Lowest level of a quantum-well structure with 450 meV barriers

In this cross-section the outer rectangles reach to infinity. The inner columns are 8, 5 and 4 nm wide, and the inner rows, from the top, 6, 3 and 5 nm high.

  1    2    3    4    5
  6    7   [8]  [9]  10
 11  [12] [13] [14]  15
 16  [17]  18  [19]  20
 21   22   23  [24]  25

Brackets mark the well material, with V = 0 and effective mass m = 0.025. Elsewhere V = 450 meV and m = 0.067. Bound the lowest level E of −∇·c∇ + V in the plane, where c = (38.1/m) meV·nm², and its binding energy below the continuum of the quantum wells. Then bound the probabilities of some well-occupied rectangles.

Bounds, including those on the binding energy and probabilities, are rounded outwards (lower ones down, upper ones up). Gaps, binding energies and the probabilities' ranges come from the printed bounds.

In meV and nm, c = 1524 in the well and 568.7 outside. Motion along any one column or row costs at least that line's one-dimensional lowest level ε.

line | well widths | ε ≥
column 1, 6, 11, 16, 21 | no well | 450
column 2, 7, 12, 17, 22 | 8 nm | 80.3
column 3, 8, 13, 18, 23 | 9 nm | 69.4
column 4, 9, 14, 19, 24 | unbounded | 0
column 5, 10, 15, 20, 25 | no well | 450
row 1, 2, 3, 4, 5 | no well | 450
row 6, 7, 8, 9, 10 | 9 nm | 69.4
row 11, 12, 13, 14, 15 | 17 nm | 28.7
row 16, 17, 18, 19, 20 | 8 nm and 4 nm | 80.3
row 21, 22, 23, 24, 25 | 4 nm | 169.2

The outermost lines put the continuum's edge between 169.272 and 169.273. With ε as the potential along the other axis, and the smaller c throughout, the adiabatic bound is E ≥ 70.0 by columns and 75.5 by rows. Hard walls around a 9×9 nm rectangle give E ≤ 1524×2π²/81 ≤ 371.4, too high to show binding.

Hersch's method gives each shared border its own number p, and adds p∫ψ² over that border to the energy on one side and −p∫ψ² on the other, which changes nothing in total. Each rectangle then separates into intervals with these Robin coefficients at their ends (c∂ψ/∂n + pψ = 0), and E is at least the lowest rectangle's level. The table gives each interval's two coefficients and its ground state, with rounded constants and coordinates measured within the rectangle, and adds up the exact levels, each rounded down.

rectangle | x ends: ground state | y ends: ground state | level ≥
1 | (open, −150): exp(0.264x) | (−410, open): exp(−0.721y) | 450 − 39.6 − 295.7 = 114.7
2 | (150, −420): cosh(0.739x + 0.37) | (−120, open): exp(−0.211y) | 450 − 310.3 − 25.4 = 114.3
3 | (420, 30): sin(0.279x + 0.36) | (−460, open): exp(−0.809y) | 450 + 44.3 − 372.2 = 122.1
4 | (−30, 320): sin(0.238(4−x) + 0.40) | (−450, open): exp(−0.791y) | 450 + 32.2 − 356.2 = 126.0
5 | (−320, open): exp(−0.563x) | (−300, open): exp(−0.528y) | 450 − 180.1 − 158.3 = 111.6
6 | (open, −30): exp(0.0528x) | (−430, 410): cosh(0.756(6−y) + 1.9) | 450 − 1.6 − 325.2 = 123.2
7 | (30, −320): cosh(0.563x + 0.094) | (−300, 120): cosh(0.528(6−y) + 0.42) | 450 − 180.2 − 158.8 = 111.0
8 | (320, 70): cos(0.204x − 0.80) | (10, 460): sin(0.179(6−y) + 0.53) | 63.5 + 48.7 = 112.2
9 | (−70, 450): sin(0.190(4−x) + 0.57) | (50, 450): sin(0.193(6−y) + 0.58) | 55.2 + 56.9 = 112.1
10 | (−450, open): exp(−0.791x) | (30, 300): sin(0.231(6−y) + 0.41) | 450 − 356.2 + 30.2 = 124.0
11 | (open, −470): exp(0.827x) | (−50, 430): sin(0.302(3−y) + 0.38) | 450 − 388.5 + 52.0 = 113.5
12 | (470, −80): sin(0.0961x + 0.30) | (40, 300): cos(0.254y − 0.10) | 14.0 + 98.3 = 112.3
13 | (80, 50): cos(0.128x − 0.39) | (330, −10): cos(0.237y − 0.74) | 24.9 + 85.8 = 110.7
14 | (−50, 440): cos(0.200x + 0.16) | (240, −50): cos(0.180y − 0.72) | 61.2 + 49.2 = 110.4
15 | (−440, open): exp(−0.774x) | (50, −30): cos(0.0827y − 0.82) | 450 − 340.5 + 3.8 = 113.3
16 | (open, −460): exp(0.809x) | (300, 50): sin(0.278y + 0.49) | 450 − 372.2 + 44.0 = 121.8
17 | (460, 250): cos(0.206x − 0.97) | (460, −40): sin(0.178y + 0.53) | 64.4 + 48.4 = 112.8
18 | (−250, −240): cosh(0.506(5−x) − 1.2) | (70, −330): cosh(0.583y + 0.21) | 450 − 145.6 − 193.0 = 111.4
19 | (240, 440): cos(0.307x − 0.47) | (310, −240): sinh(0.146y + 0.90) | 143.7 − 32.5 = 111.2
20 | (−440, open): exp(−0.774x) | (120, −50): sin(0.0709y + 0.32) | 450 − 340.5 + 2.8 = 112.3
21 | (open, −320): exp(0.563x) | (open, −300): exp(0.528y) | 450 − 180.1 − 158.3 = 111.6
22 | (320, 380): sin(0.284(8−x) + 0.40) | (open, −460): exp(0.809y) | 450 + 45.8 − 372.2 = 123.6
23 | (−380, −420): cosh(0.752x − 1.4) | (open, −70): exp(0.123y) | 450 − 321.8 − 8.7 = 119.5
24 | (420, 420): cos(0.340x − 0.68) | (open, −310): exp(0.203y) | 176.5 − 63.1 = 113.4
25 | (−420, open): exp(−0.739x) | (open, −120): exp(0.211y) | 450 − 310.3 − 25.4 = 114.3

Hence E ≥ 110.4, set by rectangle 14. Subdividing tightens this. Each row below uses the optimal p on its grid for the lower bound, and Rayleigh–Ritz with piecewise biquadratic functions for the upper one. Those end in exponential tails.

parts per inner side | per open side | numbers p | lower | upper | gap/binding | time
1 | 1 | 40 | 112.3 | 123.0 | 21% | 7 ms
2 | 2 | 180 | 115.6 | 118.7 | 6.0% | 20 ms
4 | 4 | 760 | 117.19 | 117.96 | 1.5% | 60 ms
8 | 8 | 3120 | 117.66 | 117.87 | 0.41% | 0.4 s
16 | 17 | 13284 | 117.799 | 117.851 | 0.10% | 3.0 s

It binds by 51.421 to 51.474 meV (the table divides by the first), where the adiabatic bound allows 93.8 and the certificate 58.9.

Add a potential ±v where the ground state has probability P. As a trial state it gives E(±v) ≤ E ± vP, so with E ≤ 117.851, Hersch's lower bounds on E(+v) and E(−v) confine P.

place | v | E(+v) ≥ | E(−v) ≥ | proved range of P | best trial state
8 | 5 | 118.874 | 116.422 | 20.4% to 28.6% | 24.5%
9 | 5 | 118.476 | 116.830 | 12.5% to 20.5% | 16.5%
13 | 5 | 118.361 | 116.963 | 10.2% to 17.8% | 14.0%
17 | 5 | 118.156 | 117.126 | 6.1% to 14.5% | 10.2%
the barrier | 5 | 118.222 | 117.108 | 7.4% to 14.9% | 11.2%